How much frustration a ferromagnet on a six-coordinated tetragonal net survives, J = (−0.5, −1, J₃)

Spins 1/2 sit on an infinite six-coordinated tetragonal net. Its 3D cell has four sites (A1 to A4), and A4(0,−1,1) is A4 shifted by (0,−1,1) cells. Each cell's twelve bonds form three symmetry classes:
class 1, J₁ = −0.5: A1–A3, A1–A4(0,−1,1), A2–A3(−1,0,0), A2–A4(−1,−1,0) (making chains)
class 2, J₂ = −1: A1–A2, A1–A2(0,0,1), A3–A4, A3–A4(0,0,1) (making chains)
class 3, J₃ > 0: A1–A2(0,1,0), A1–A2(0,1,1), A3–A4(1,0,0), A3–A4(1,0,1) (making chains)
H = Σ J Sᵢ·Sⱼ counts each bond once, with ħ = 1. Bound J₃*, the largest J₃ at which the fully polarized state is a ground state.

Bounds are rounded outwards (lower ones down, upper ones up). Gaps and percentages come from the printed bounds.

Let p₁, p₂, p₃ average the singlet projector Π = 1/4 − S·S by class. A cell's energy exceeds the polarized state's by 2p₁ + 4p₂ − 4J₃p₃. Three spins obey aΠ₁₂ + bΠ₂₃ ≥ Π₁₃/(1/a + 1/b) for a, b > 0, like conductances in series. The path A1–A3–A4(0,0,1)–A1(0,1,0)–A2(0,1,0) spans a class-3 bond. Sharing each ferromagnetic coupling among that path's symmetry copies gives 1/4 to each of its two class-1 bonds and 1/2 to each of its two class-2 bonds. So J₃* ≥ 1/(2 × 4 + 2 × 2) = 1/12.

To test magnons of long wavelength, tilt the spins by small angles proportional to u = 0, −2, 3, 4 on A1, A2, A3, A4, growing by 9, 0 and 0 per cell along the axes. A bond's Π is then proportional to (Δu)², and by class Σ(Δu)² is 2 × 3² + 2 × 4² = 50, 2 × 1² + 2 × 2² = 10 and 2 × 2² + 2 × 10² = 208. So J₃* ≤ (0.5 × 50 + 10)/208 = 35/208 < 0.169.

Each of these optimized states lies below the polarized one for J₃ over its entry, by interval arithmetic.
state | J₃* ≤
one magnon, with Bloch phases (1°, 2°, 0°) per cell | 0.167
16 unentangled spins, repeated by (2,0,0) (0,2,0) (0,0,1), with p₃ = 0.50 | 0.192
A search for compact bound states of two, three or four magnons found none that beats one magnon.

Spread the coefficients of 2p₁ + 4p₂ − 4J₃p₃ over a cluster to make an operator W, perhaps with added terms whose weights cancel over equivalent places. If W ≥ 0, then summing its symmetry copies shows that no state lies below the polarized one, so J₃* ≥ J₃. Here are six of 50 clusters tried with tuned weights, each the best trade-off of bound and simplicity in its size range, except V, picked as a weaker contrast:
I, a pentagon with one of its 19 neighbours: A1, A2, A3(−1,0,0), A4(0,0,1), A3, A4(0,−1,1)
II, a pentagon with four of its 19 neighbours: A1, A2, A3(−1,0,0), A4(0,0,1), A3, A4, A2(0,1,1), A1(0,1,0), A4(−1,0,1)
III, a pentagon with six of its 19 neighbours: A1, A2, A3(−1,0,0), A4, A3, A2(0,1,0), A1(0,0,−1), A4(0,0,1), A4(−1,0,0), A3(0,0,−1), A1(0,1,−1)
IV, a square with seven of its 16 neighbours and two further sites: A1, A2, A1(0,−1,0), A2(0,0,1), A4(0,−1,1), A3(0,−1,0), A2(0,−1,0), A1(0,−1,−1), A4(−1,−1,1), A3(−1,−1,0), A4(−1,−1,0), A1(0,0,−1), A4(0,−1,0)
V, a hexagon with seven of its 23 neighbours: A1, A2, A1(0,0,−1), A4(0,−1,0), A2(1,0,0), A3, A3(0,−1,0), A4(0,−1,1), A3(−1,−1,0), A1(0,−1,0), A2(0,0,1), A4(−1,−1,0), A3(−1,−1,−1)
VI, a pentagon with nine of its 20 neighbours: A1, A3, A4, A1(0,1,−1), A2(0,1,0), A3(−1,0,0), A2, A1(0,0,−1), A4(0,0,1), A1(0,1,0), A3(0,0,−1), A4(−1,0,0), A3(−1,0,−1), A2(0,1,1)
The table has the best J₃ at which a search by Newton's method certified each, to 0.001, with the number of free weights in brackets.
cluster | sites | equal weights | tuned weights | added pair terms | added four-site terms | gap relative to 0.167 | seconds
I | 6 | 0.062 | 0.083 (3) | 0.083 (4) | none free | 50% | 0.3
II | 9 | 0.114 | 0.125 (9) | 0.127 (20) | 0.131 (77) | 22% | 10
III | 11 | 0.115 | 0.135 (13) | 0.137 (38) | not run | 18% | 19
IV | 13 | 0.122 | 0.140 (17) | 0.142 (57) | not run | 15% | 40
V | 13 | 0.054 | 0.083 (16) | 0.138 (46) | not run | 17% | 50
VI | 14 | 0.128 | 0.141 (19) | 0.144 (68) | not run | 14% | 51

At J₃ = 0.13, number the sites of III from 1 to 11 and share out these weights evenly:
Π, class 1, total 2: 0.3 over 1–5; 0.5 over 2–3; 0.5 over 4–11; 0.5 over 6–9; 0.2 over 7–10
Π, class 2, total 4: 0.5 over 1–2; 0.4 over 2–7; 1 over 3–9; 0.5 over 4–5; 0.5 over 4–10; 0.1 over 5–8; 1 over 6–11
Π, class 3, total −0.52: −0.22 over 1–6; −0.2 over 3–4; 0 over 3–8; −0.1 over 6–7
Interval Cholesky factorization proves W ≥ 0.0011 outside the polarized multiplet, where it vanishes, so J₃* ≥ 0.13. The table's 0.135 comes from a separate certificate at that J₃, with the weights tuned to seven decimals.

The best lower bound is the table's entry for VI with added pair terms, whose certificate isn't printed. So 0.144 ≤ J₃* ≤ 0.167. Cluster VI closes 73% of the distance from 1/12 to 0.167. No state tried beats the single magnon's 0.167, but the bounds leave room for one.